Free energy of the lattice gas with at most three particles to a bond on the square lattice with two types of bond

The infinite square lattice has a site at each integer (x,y). Sites that differ by (1,0) share a bond of type 1, and those that differ by (0,1) share a bond of type 2. Each site holds n = 0 to 3 particles, and cᵢⱼ is 1 if nᵢ + nⱼ > 3 and otherwise 0. The Boltzmann weight has a factor (1 − cᵢⱼ) for each bond of type 1 and (1/3)^cᵢⱼ for each bond of type 2. Bound κ = lim Z^(1/N), where Z sums these weights on a rectangle of N sites with free boundaries. The free energy per site is −kT ln κ.

Bounds are rounded outwards (lower ones down, upper ones up), and the gaps between them come from the printed numbers.

Let λₙ and μₙ be the growth factors of Z per row on an open strip and on a cylinder, with rows of n sites along y. Building Z column by column instead uses a matrix S that is symmetric, because the weights are mirror symmetric. Rayleigh's principle for S, with half of a strip as trial vector, gives κ^(n−m) ≥ λₙ/λₘ for odd m < n, and tr Sⁿ gives κⁿ ≤ μₙ for even n (Calkin–Wilf).

Each growth factor is the top eigenvalue of a transfer matrix T. Rows equivalent under spatial symmetry form one class. Entry (i, j) sums the weights of all rows of class j that can follow one of class i. Rows that are forbidden, or that nothing can follow, are left out.

Strip of 1, on 0, 1, 2, 3: T = [1 1 1 1; 1 1 1 0; 1 1 0 0; 1 0 0 0] has the characteristic factor x³ − 3x² + 1, so λ₁ ≈ 2.8794.
Strip of 2, on 00, 01, 02, 03, 11, 12, 13, 22, 23, 33: 3T = [3 6 6 6 3 6 2 1 2 1; 3 6 6 3 3 6 1 1 1 0; 3 6 3 3 3 3 1 0 0 0; 3 3 3 3 0 0 0 0 0 0; 3 6 6 0 3 6 0 1 0 0; 3 6 3 0 3 3 0 0 0 0; 3 3 3 0 0 0 0 0 0 0; 3 6 0 0 3 0 0 0 0 0; 3 3 0 0 0 0 0 0 0 0; 3 0 0 0 0 0 0 0 0 0] maps (24, 22, 17, 9, 20, 16, 8, 11, 6, 3) to (558, 514, 398, 216, 473, 363, 189, 264, 138, 72), so 363/16 ≤ 3λ₂ ≤ 72/3. Numerically, λ₂ ≈ 7.7758.
Cylinder of 2, joined both ways round, on 00, 01, 02, 03, 11, 12, 13, 22, 23, 33: 9T = [9 18 18 18 9 18 2 1 2 1; 9 18 18 9 9 18 1 1 1 0; 9 18 9 9 9 9 1 0 0 0; 9 9 9 9 0 0 0 0 0 0; 9 18 18 0 9 18 0 1 0 0; 9 18 9 0 9 9 0 0 0 0; 9 9 9 0 0 0 0 0 0 0; 9 18 0 0 9 0 0 0 0 0; 9 9 0 0 0 0 0 0 0 0; 9 0 0 0 0 0 0 0 0 0] maps (23, 22, 17, 9, 20, 16, 8, 11, 6, 3) to (1581, 1483, 1169, 639, 1388, 1080, 558, 783, 405, 207), so 1483/22 ≤ 9μ₂ ≤ 783/11. Numerically, μ₂ ≈ 7.5962.

Each eigenvalue lies between a Rayleigh quotient and the largest ratio (Tv)ᵢ/vᵢ of a positive vector (Collatz–Wielandt), and what follows uses those enclosures unrounded, or the exact values. The table takes the best m, and gives the least gap so far in ln κ over the estimated entropy, Δ ≈ 1.03 per site. The time at n = 5 includes finding μ₅.
n | m | κ ≥ | κ ≤ | gap/Δ | time
2 | 1 | 2.7004 | 2.7562 | 2.0% | <0.01 s
3 | 1 | 2.7094 | – | 1.7% | <0.01 s
4 | 3 | 2.71834 | 2.71888 | 0.019% | <0.01 s
5 | 3 | 2.71840 | – | 0.017% | 0.02 s
6 | 5 | 2.718467 | 2.718478 | 0.00039% | 0.07 s
7 | 5 | 2.7184679 | – | 0.00036% | 0.07 s
8 | 7 | 2.71846851 | 2.71846880 | 1.0×10⁻⁵% | 1 s
9 | 7 | 2.71846851 | – | 1.0×10⁻⁵% | 2 s

Parity matters here: μ₃^(1/3) = 2.7159 is below κ. The trial vector may also weight the states 0, 1, 2, 3 along each side of the strip: (8, 8, 7, 5) lifts √(λ₃/λ₁) from 2.70945 to 2.71823, and (6, 6, 5, 4) lifts √(λ₅/λ₃) from 2.7184052 to 2.7184673. Strips and cylinders with rows along x give 2.71830 ≤ κ ≤ 2.71869 up to n = 6.

Altogether 2.71846851 ≤ κ ≤ 2.71846880, so 1.00006867 ≤ ln κ ≤ 1.00006879. With all weights raised to the powers 1 ∓ 0.001, μ₈ gives κ ≤ 2.71854895 and κ ≤ 2.71838874. As ln κ is convex in that power, chords to κ ≥ 2.71846851 bound its slope, the mean log weight per site: −0.02959 ≤ ⟨ln w⟩ ≤ −0.02934. So the entropy has 1.02940 ≤ ln κ − ⟨ln w⟩ ≤ 1.02966.